55 particles with the Coulomb repulsion 1/r in a periodic 2D cell

55 identical classical particles lie in a periodic cell of area 55, which is a square. They and their images interact by v(r) = 1/r, in a uniform neutralizing background. Enclose e₀, the least value of the energy per particle e.

Bounds, including those on the frustration, are rounded outwards (lower ones down, upper ones up) after allowing for numerical error, which can move even a round value. Gaps come from the printed bounds.

The edges are 7.416, 7.416, and the wave exp(2πik·x) with indices (n₁ n₂) has k² = q/55, where q = n₁² + n₂². Take Ewald's split v = s + w with s = erfc(√π r)/r, and let a hat denote the Fourier transform. Then e = b + ½ Σ s(r) + ½ Σ m ŵ(k). The first sum is over a particle's partners and images, averaged over particles, and the second over k ≠ 0, with m = |Σ exp(2πik·x)|²/3025. The constant is b = [−ŝ(0) − w(0)]/2 = −2. Both sums are nonnegative, so e₀ ≥ −2.0001.

A Bravais lattice fits if its reciprocal basis has integer indices with determinant ±55. The best found are:
basis | q | first three r (partners) | ½ Σ s | ½ Σ m ŵ | e, at most
(5 −5) (3 8) | 50, 73 | 0.953 (2), 1.152 (4), 1.774 (4) | 0.02442 | 0.02442 | −1.95116
(7 2) (3 −7) | 53, 58 | 0.982 (2), 1.027 (2), 1.328 (2) | 0.02468 | 0.02468 | −1.95064
(1 7) (8 1) | 50, 65 | 0.953 (2), 1.087 (2), 1.243 (2) | 0.0251 | 0.0251 | −1.9498
(5 −5) (6 5) | 50, 61 | 0.953 (2), 1.053 (2), 1.355 (2) | 0.0262 | 0.0262 | −1.9476
The best of 304 numerical descents is lower by 0.00591. A particle's nearest partners average 0.44 at 0.95–0.99, 5.16 at 1.02–1.14, 0.15 at 1.16–1.17, 0.073 at 1.24, 0.073 at 1.27 and 0.11 at 1.30, and its verified energy gives e₀ ≤ −1.95707.

Following Delsarte and Yudin, move a function g(x) = Σ g_k cos(2πk·x)/55 from the first sum to the second. Both stay nonnegative if g lies below s summed over images and g_k ≥ −ŵ(k), and the bound rises by [g₀ − g(0)]/2. Linear programs find g, and Taylor bounds on boxes prove the inequality. Gaps are relative to the 0.0429 between b and the upper bound. Unused waves have g_k = 0, so their ½ Σ m ŵ is dropped, which is listed for the best trial on the same scale. The relaxed (dual) optimum can give an unused wave an impossible m ≤ −0.002, and the first with k² < 5.5 is named.
q up to | waves | lower bound | gap | dropped | violated | seconds
18 | 60 | −1.9968 | 93% | 50% | m(4 2) = −0.43 | 0.1
36 | 112 | −1.9852 | 66% | 48% | m(6 1) = −0.25 | 0.3
61 | 192 | −1.9808 | 55% | 34% | m(8 4) = −0.12 | 0.3
122 | 384 | −1.96089 | 8.9% | under 0.1% | m(10 5) = −0.17 | 0.4
181 | 576 | −1.96035 | 7.6% | under 0.1% | m(13 4) = −0.0076 | 0.8
277 | 876 | −1.96034 | 7.6% | under 0.1% | m(13 11) = −0.018 | 0.5
So −1.96034 ≤ e₀ ≤ −1.95707.

Some waves of the best certificate, with m averaged over those related by symmetry (uncertified; 0 means zero within the solvers' tolerance):
indices | number | q | k | ŵ | ŵ + g_k | m, relaxed | m, trial
(1 0) | 4 | 1 | 0.135 | 5.45 | 5.47 | 0 | 8×10⁻⁷
(1 1) | 4 | 2 | 0.191 | 3.32 | 3.33 | 0 | 7×10⁻⁶
(2 0) | 4 | 4 | 0.270 | 1.85 | 1.86 | 0 | 4×10⁻⁶
(5 4) | 8 | 41 | 0.863 | 0.0353 | 0.0139 | 0 | 0.0029
(6 3) | 8 | 45 | 0.905 | 0.0258 | 0.00719 | 0 | 0.0033
(7 0) | 4 | 49 | 0.944 | 0.0191 | 0.0033 | 0 | 0.0094
(5 5) | 4 | 50 | 0.953 | 0.0177 | 0.0028 | 0 | 0.011
(7 1) | 8 | 50 | 0.953 | 0.0177 | 0.0026 | 0 | 0.0048
(6 4) | 8 | 52 | 0.972 | 0.0152 | 0.0016 | 0 | 0.026
(7 2) | 8 | 53 | 0.982 | 0.0141 | 0.0011 | 0 | 0.0033
(7 3) | 8 | 58 | 1.027 | 0.00979 | 0 | 0.076 | 0.041
(6 5) | 8 | 61 | 1.053 | 0.00788 | 0 | 0.069 | 0.017
(8 0) | 4 | 64 | 1.079 | 0.00635 | 0 | 0.38 | 0.34
(7 4) | 8 | 65 | 1.087 | 0.00592 | 0 | 0.36 | 0.37
(8 1) | 8 | 65 | 1.087 | 0.00592 | 0 | 0.059 | 0.047
(8 2) | 8 | 68 | 1.112 | 0.00478 | 0.00017 | 0 | 0.0068
(6 6) | 4 | 72 | 1.144 | 0.00361 | 0.00075 | 0 | 0.0054
(8 3) | 8 | 73 | 1.152 | 0.00337 | 0.00068 | 0 | 0.0047
(7 5) | 8 | 74 | 1.160 | 0.00314 | 0.00088 | 0 | 0.016
(8 4) | 8 | 80 | 1.206 | 0.00207 | 0.0014 | 0 | 0.0042
Over all waves, and from unrounded values, the trial's ½ Σ (ŵ + g_k) m is 60% of the gap, with 5% from (5 4), and its pairs' s − g is the rest.

The infinite triangular crystal has e = −1.960516. This cell provably frustrates it, by between 0.00017 and 0.0035 per particle.